Choosing moments to bound the energy of a seven-site cluster with 13 bonds in the Hubbard model

The seven sites have one orbital each, and the 13 bonds are 1–2–3–4–5–6, 1–5, 2–4, 2–6, 2–7, 3–5, 3–6, 3–7 and 5–7. The Hamiltonian is H = −t Σ hᵢⱼ + Σ εᵢnᵢ + U Σ nᵢ↑nᵢ↓, where hᵢⱼ = Σσ (c†ᵢσ cⱼσ + h.c.) hops along a bond. Here t = 1 and U = 12, so energies are in units of t. The site energy εᵢ is −2 on sites 2 and 5, and 0 elsewhere.

E₀ is the lowest energy of this finite lattice model with seven electrons. Which of 11 families of constraints raise a lower bound on it most?

Bounds are rounded outwards (lower ones down, upper ones up), and in the table of candidates, shares between 1.5% and 2% are rounded down. Unless stated otherwise, gaps and percentages come from the printed numbers.

The one-electron levels are −4.870, −2, −0.478, 0 (twice), 1.201 and 2.147, so seven free electrons leave an open shell, with one in the two orbitals at 0, at a total of −14.70. With the interaction, the best determinant found gives E₀ ≤ −5.8193, and a Lanczos vector of spin 1/2 over 1225 determinants gives E₀ ≤ −6.1918. Their difference, 0.3725, serves as the correlation energy.

A ground state chosen with total Sᶻ = ½ makes the matrix ⟨A†B⟩ positive semidefinite for A, B in any list of operators, and has ⟨A†(Σnᵢ − 7)⟩ = ⟨A†(Sᶻ − ½)⟩ = 0, so the least ⟨H⟩ under these conditions is a lower bound. The first list has 1, cᵢσ, nᵢ, nᵢ↑nᵢ↓, cᵢ↑cᵢ↓, the spins Sᵢ and their adjoints. Averaging over the 12 permutations of the sites that preserve H leaves 110 unknown moments, and the bound is −12.2748. No state has the optimal moments found. They make site 3 empty, single and double with probabilities p₀ = 0.000, p₁ = 1.000 and p₂ = 0.000, for which Cauchy–Schwarz limits √(⟨h₂₃⟩² + ⟨h₃₄⟩² + ⟨h₃₅⟩² + ⟨h₃₆⟩² + ⟨h₃₇⟩²) to √(8p₁)(√p₀ + √p₂) = 0.00, yet they have √(0.437² + 0.840² + 0.437² + 0.840² + 0.840²) = 1.58.

At site 4 the equations of motion are
  [c₄↑, H] = −c₂↑ − c₃↑ − c₅↑ + 12n₄↓c₄↑,
  [n₄↓c₄↑, H] = 12n₄↓c₄↑ − (n₄↓c₂↑ − S⁻₄c₂↓ + c†₂↓c₄↑c₄↓) − (n₄↓c₃↑ − S⁻₄c₃↓ + c†₃↓c₄↑c₄↓) − (n₄↓c₅↑ − S⁻₄c₅↓ + c†₅↓c₄↑c₄↓).
They suggest some of these 11 candidates, each taken together with adjoints, spin-rotated images and i ↔ j:
- Hubbard operators: nᵢ↓cᵢ↑ on the 7 sites
- hops: Σσ c†ᵢσ cⱼσ on the 13 bonds
- singlet pairs: cᵢ↑cⱼ↓ − cᵢ↓cⱼ↑ on the 13 bonds
- spin-dressed electrons: Sᶻᵢcⱼ↑ + S⁻ᵢcⱼ↓ on the 13 bonds
- pair-dressed holes: c†ⱼ↓cᵢ↑cᵢ↓ on the 13 bonds
- electron triples: cᵢ↑cᵢ↓cⱼ↑ on the 13 bonds
- spin twists: Sᵢ×Sⱼ on the 13 bonds
- distant spin dressings: Sᶻᵢcₖ↑ + S⁻ᵢcₖ↓ on the 8 pairs i, k two bonds apart
- distant pairs: cᵢσ cₖσ′ on the 8 pairs i, k two bonds apart
- two-site density matrices: ρ ⪰ 0 on the 13 bonds
- three-site density matrices: ρ ⪰ 0 on the 28 connected triples

Each round tries every candidate left. The table gives the share of the remaining gap that it closes, and the best is kept. A row ends when its family is kept. We stop after six rounds. Figures for sets whose bounds aren't printed use unrounded values.

candidate | round 1 | round 2 | round 3 | round 4 | round 5 | round 6
Hubbard operators | 81%
hops | 49% | 0% | 1% | 4% | 4% | 5%
singlet pairs | 56% | 0% | 0% | 0% | 1.6% | 3%
spin-dressed electrons | 0% | 79%
pair-dressed holes | 35% | 4% | 12% | 14% | 24%
electron triples | 0% | 0.1% | 1.7% | 2% | 1.8% | 3%
spin twists | 0% | 0% | 28% | 0% | 1% | 1%
distant spin dressings | 0% | 25% | 86%
distant pairs | 12% | 0% | 45% | 0% | 0% | 0%
two-site density matrices | 41% | 5% | 4% | 0% | 0% | 0%
three-site density matrices | 77% | 70% | 81% | 42%

round | added | moments | largest block | seconds for the kept set | E₀ ≥ | gap/correlation energy
1 | Hubbard operators | 154 | 14 | 0.08 | −7.3511 | 311%
2 | spin-dressed electrons | 372 | 22 | 0.3 | −6.4394 | 66%
3 | distant spin dressings | 567 | 32 | 0.5 | −6.2275 | 9.6%
4 | three-site density matrices | 1315 | 32 | 2.5 | −6.2125 | 5.6%
5 | pair-dressed holes | 1486 | 44 | 3.2 | −6.2076 | 4.2%
6 | hops | 1499 | 44 | 3.4 | −6.2068 | 4.0%

The spin-dressed electrons work together with the Hubbard operators: they raise the bound by under 0.001 in round 1, but by 0.9117 in round 2. Once the distant spin dressings are in, the gain from three-site density matrices falls from 0.201 to 0.0150. Leaving one family out of the final set multiplies its gap by 11 (Hubbard operators), 12 (spin-dressed electrons), 2.6 (distant spin dressings), 1.77 (three-site density matrices), 1.32 (pair-dressed holes) and 1.05 (hops).

Here are some uncertified moments of the optima found, beside the symmetry-averaged trial state's. Spin correlations are left out where the energy needn't fix them yet.

moment | round 1 | round 2 | round 6 | trial state
⟨n₁⟩ | 0.991 | 0.990 | 0.993 | 0.993
⟨n₂⟩ | 1.023 | 1.022 | 1.021 | 1.021
⟨n₃⟩ | 0.987 | 0.996 | 1.006 | 1.007
⟨n₄⟩ | 0.992 | 0.990 | 0.986 | 0.986
⟨n₁↑n₁↓⟩ | 0.012 | 0.014 | 0.014 | 0.013
⟨n₂↑n₂↓⟩ | 0.049 | 0.044 | 0.039 | 0.039
⟨n₃↑n₃↓⟩ | 0.034 | 0.030 | 0.028 | 0.027
⟨n₄↑n₄↓⟩ | 0.019 | 0.016 | 0.014 | 0.014
⟨h₁₂⟩ | 0.456 | 0.447 | 0.416 | 0.407
⟨h₂₃⟩ | 0.440 | 0.228 | 0.063 | 0.055
⟨h₂₄⟩ | 0.423 | 0.337 | 0.329 | 0.328
⟨h₃₄⟩ | 0.445 | 0.382 | 0.383 | 0.382
⟨S₁·S₂⟩ | – | −0.408 | −0.409 | −0.408
⟨S₂·S₃⟩ | – | −0.024 | 0.177 | 0.191
⟨S₂·S₄⟩ | – | −0.321 | −0.311 | −0.315
⟨S₃·S₄⟩ | – | −0.341 | −0.374 | −0.388

The mean occupations per one-electron orbital, each rounded on its own, are:

level | round 1 | round 2 | round 6 | trial state
−4.870 | 1.774 | 1.587 | 1.554 | 1.549
−2.000 | 1.075 | 1.049 | 1.000 | 1.000
−0.478 | 1.108 | 1.161 | 1.177 | 1.169
0.000 | 1.026 | 1.042 | 1.000 | 1.000
1.201 | 0.599 | 0.663 | 0.805 | 0.819
2.147 | 0.394 | 0.455 | 0.464 | 0.464

With the multipliers checked in interval arithmetic, the families kept give −6.2068 ≤ E₀ ≤ −6.1918. For other values of U, here is the bracket with the first list and Hubbard operators, and the share of it that one more family closes.

U | −8 | −2 | 1 | 2 | 4 | 8 | 16
E₀ ≤ | −35.531 | −19.116 | −12.778 | −11.370 | −9.027 | −7.069 | −5.688
E₀ ≥ | −36.482 | −19.515 | −12.996 | −11.784 | −10.057 | −8.361 | −6.691
hops | 0% | 0% | 0% | 0% | 0% | 0% | 0%
singlet pairs | 0% | 0% | 0% | 0% | 0% | 0% | 0%
spin-dressed electrons | 17% | 17% | 63% | 76% | 63% | 72% | 82%
pair-dressed holes | 32% | 24% | 7% | 5% | 3% | 3% | 3%
electron triples | 0% | 0% | 0% | 0% | 0% | 0% | 1%
spin twists | 0% | 0% | 0% | 0% | 0% | 0% | 0%
distant spin dressings | 11% | 17% | 46% | 60% | 52% | 36% | 18%
distant pairs | 0% | 0% | 0% | 0% | 0% | 0% | 0%
two-site density matrices | 13% | 8% | 0.2% | 3% | 2% | 3% | 7%
three-site density matrices | 70% | 48% | 38% | 49% | 58% | 67% | 71%